Local energies for Rydberg atoms with blockade on a graph of ten sites and twelve bonds

The bonds ⟨ij⟩ are 1–2, 1–3, 2–3, 3–4, 4–5, 4–6, 5–7, 5–8, 6–9, 6–10, 7–8, 9–10. Each atom is 0 or 1 (excited, at energy δ), and bonded atoms are never both excited. Each allowed flip has amplitude −g. Enclose the lowest eigenvalue E₀ for
  (a) g = 2 on site 4 and 3 elsewhere; δ = 2 on site 4, 4 on sites 3, 5, 6 and 0 elsewhere
  (b) g = 1 on sites 3, 4, 5, 6 and 2 elsewhere; δ = 2

Bounds are rounded outwards (lower ones down, upper ones up). Percentages come from the rounded numbers as printed.

(a) No off-diagonal element is positive, so by Perron–Frobenius some ground state is nonnegative and has every symmetry. Up to the site permutations (1 10 7 2 9 8)(3 6 5), (1 2) and (1 7 2 8)(3 5), the amplitudes (with their weights) are ψ₁ on 0000000000 (1), ψ₂ on 1000000000 (6), ψ₃ on 0010000000 (3), ψ₄ on 0001000000 (1), ψ₅ on 1001000000 (6), ψ₆ on 1000100000 (12), ψ₇ on 1000001000 (12), ψ₈ on 0010100000 (3), ψ₉ on 1001001000 (12), ψ₁₀ on 1000110000 (6), ψ₁₁ on 1000100010 (12), ψ₁₂ on 1000001010 (8), ψ₁₃ on 0010110000 (1), ψ₁₄ on 1001001010 (8). The weight w counts the configurations that share an amplitude. H is symmetric for the squared norm Σ wψ², and ⟨H⟩ = Σ wψ(Hψ)/Σ wψ². On the amplitudes, H acts as
  (Hψ)₁ = −18ψ₂ − 9ψ₃ − 2ψ₄
  (Hψ)₂ = −3ψ₁ − 2ψ₅ − 6ψ₆ − 12ψ₇
  (Hψ)₃ = −3ψ₁ + 4ψ₃ − 12ψ₆ − 6ψ₈
  (Hψ)₄ = −2ψ₁ + 2ψ₄ − 18ψ₅
  (Hψ)₅ = −2ψ₂ − 3ψ₄ + 2ψ₅ − 12ψ₉
  (Hψ)₆ = −3ψ₂ − 3ψ₃ + 4ψ₆ − 3ψ₁₀ − 6ψ₁₁
  (Hψ)₇ = −6ψ₂ − 2ψ₉ − 3ψ₁₁ − 6ψ₁₂
  (Hψ)₈ = −6ψ₃ + 8ψ₈ − 6ψ₁₀ − 3ψ₁₃
  (Hψ)₉ = −6ψ₅ − 2ψ₇ + 2ψ₉ − 6ψ₁₄
  (Hψ)₁₀ = −6ψ₆ − 3ψ₈ + 8ψ₁₀
  (Hψ)₁₁ = −6ψ₆ − 3ψ₇ + 4ψ₁₁
  (Hψ)₁₂ = −9ψ₇ − 2ψ₁₄
  (Hψ)₁₃ = −9ψ₈ + 12ψ₁₃
  (Hψ)₁₄ = −9ψ₉ − 2ψ₁₂ + 2ψ₁₄
The row sums are −29, −23, −17, −18, −15, −11, −17, −7, −12, −1, −5, −11, 3, −9, so E₀ ≥ −29 (Gershgorin).

For any positive ψ, the lowest level is a weighted average of the entry-by-entry ratios Hψ/ψ, as the overlap of ψ with that nonnegative ground state shows. So the least ratio is a lower bound (Barta), while ⟨H⟩ is an upper bound. ψ = (6, 4, 3, 4, 3, 2, 3, 2, 2, 1, 1, 2, 1, 2) gives Hψ = (−107, −72, −42, −58, −38, −22, −43, −11, −32, −10, −17, −31, −6, −18), with ratios of about −17.83, −18, −14, −14.5, −12.67, −11, −14.33, −5.5, −16, −10, −17, −15.5, −6, −9. The least gives E₀ ≥ −18, and ⟨H⟩ = (−642 − 1728 − 378 − 232 − 684 − 528 − 1548 − 66 − 768 − 60 − 204 − 496 − 6 − 288)/(36 + 96 + 27 + 16 + 54 + 48 + 108 + 12 + 48 + 6 + 12 + 32 + 1 + 32) = −1907/132 ≤ −14.4469.

ψ = (20, 13, 7, 9, 6, 5, 8, 3, 4, 2, 3, 5, 1, 3) gives Hψ = (−315, −198, −110, −130, −89, −64, −125, −33, −62, −23, −42, −78, −15, −40), with ratios of about −15.75, −15.23, −15.71, −14.44, −14.83, −12.8, −15.625, −11, −15.5, −11.5, −14, −15.6, −15, −13.33. The least gives E₀ ≥ −63/4 = −15.75, and ⟨H⟩ = (−6300 − 15444 − 2310 − 1170 − 3204 − 3840 − 12000 − 297 − 2976 − 276 − 1512 − 3120 − 15 − 960)/(400 + 1014 + 147 + 81 + 216 + 300 + 768 + 27 + 192 + 24 + 108 + 200 + 1 + 72) ≤ −15.0490.

Hence −15.75 ≤ E₀ ≤ −15.0490, a gap of 4.7% of the trial energy's depth below the best unsymmetrized configuration (at 0). Numerically (uncertified) E₀ ≈ −15.1183, so the lower bound has 90% of the slack.

(b) Now
  (Hψ)₁ = −12ψ₂ − 3ψ₃ − ψ₄
  (Hψ)₂ = −2ψ₁ + 2ψ₂ − ψ₅ − 2ψ₆ − 8ψ₇
  (Hψ)₃ = −ψ₁ + 2ψ₃ − 8ψ₆ − 2ψ₈
  (Hψ)₄ = −ψ₁ + 2ψ₄ − 12ψ₅
  (Hψ)₅ = −ψ₂ − 2ψ₄ + 4ψ₅ − 8ψ₉
  (Hψ)₆ = −ψ₂ − 2ψ₃ + 4ψ₆ − ψ₁₀ − 4ψ₁₁
  (Hψ)₇ = −4ψ₂ + 4ψ₇ − ψ₉ − ψ₁₁ − 4ψ₁₂
  (Hψ)₈ = −2ψ₃ + 4ψ₈ − 4ψ₁₀ − ψ₁₃
  (Hψ)₉ = −4ψ₅ − ψ₇ + 6ψ₉ − 4ψ₁₄
  (Hψ)₁₀ = −2ψ₆ − 2ψ₈ + 6ψ₁₀
  (Hψ)₁₁ = −4ψ₆ − ψ₇ + 6ψ₁₁
  (Hψ)₁₂ = −6ψ₇ + 6ψ₁₂ − ψ₁₄
  (Hψ)₁₃ = −3ψ₈ + 6ψ₁₃
  (Hψ)₁₄ = −6ψ₉ − ψ₁₂ + 8ψ₁₄
The row sums are −16, −11, −9, −11, −7, −4, −6, −3, −3, 2, 1, −1, 3, 1, so E₀ ≥ −16.

ψ = (6, 3, 2, 3, 2, 1, 2, 1, 1, 1, 1, 1, 1, 1) gives Hψ = (−45, −26, −12, −24, −9, −8, −10, −5, −8, 2, 0, −7, 3, 1), with ratios of about −7.5, −8.67, −6, −8, −4.5, −8, −5, −5, −8, 2, 0, −7, 3, 1. The least gives E₀ ≥ −26/3 ≥ −8.6667, and ⟨H⟩ = (−270 − 468 − 72 − 72 − 108 − 96 − 240 − 15 − 96 + 12 − 56 + 3 + 8)/(36 + 54 + 12 + 9 + 24 + 12 + 48 + 3 + 12 + 6 + 12 + 8 + 1 + 8) = −6.

ψ = (16, 8, 4, 7, 4, 2, 4, 2, 2, 1, 1, 2, 1, 1) gives Hψ = (−115, −56, −28, −50, −22, −13, −27, −5, −12, −2, −6, −13, 0, −6), with ratios of about −7.19, −7, −7, −7.14, −5.5, −6.5, −6.75, −2.5, −6, −2, −6, −6.5, 0, −6. The least gives E₀ ≥ −115/16 = −7.1875, and ⟨H⟩ = (−1840 − 2688 − 336 − 350 − 528 − 312 − 1296 − 30 − 288 − 12 − 72 − 208 − 48)/(256 + 384 + 48 + 49 + 96 + 48 + 192 + 12 + 48 + 6 + 12 + 32 + 1 + 8) = −1001/149 ≤ −6.7181.

Hence −7.1875 ≤ E₀ ≤ −6.7181, a gap of 7.0% of the trial energy's depth below the best unsymmetrized configuration (at 0). Numerically E₀ ≈ −6.8065, so the lower bound has 81% of the slack.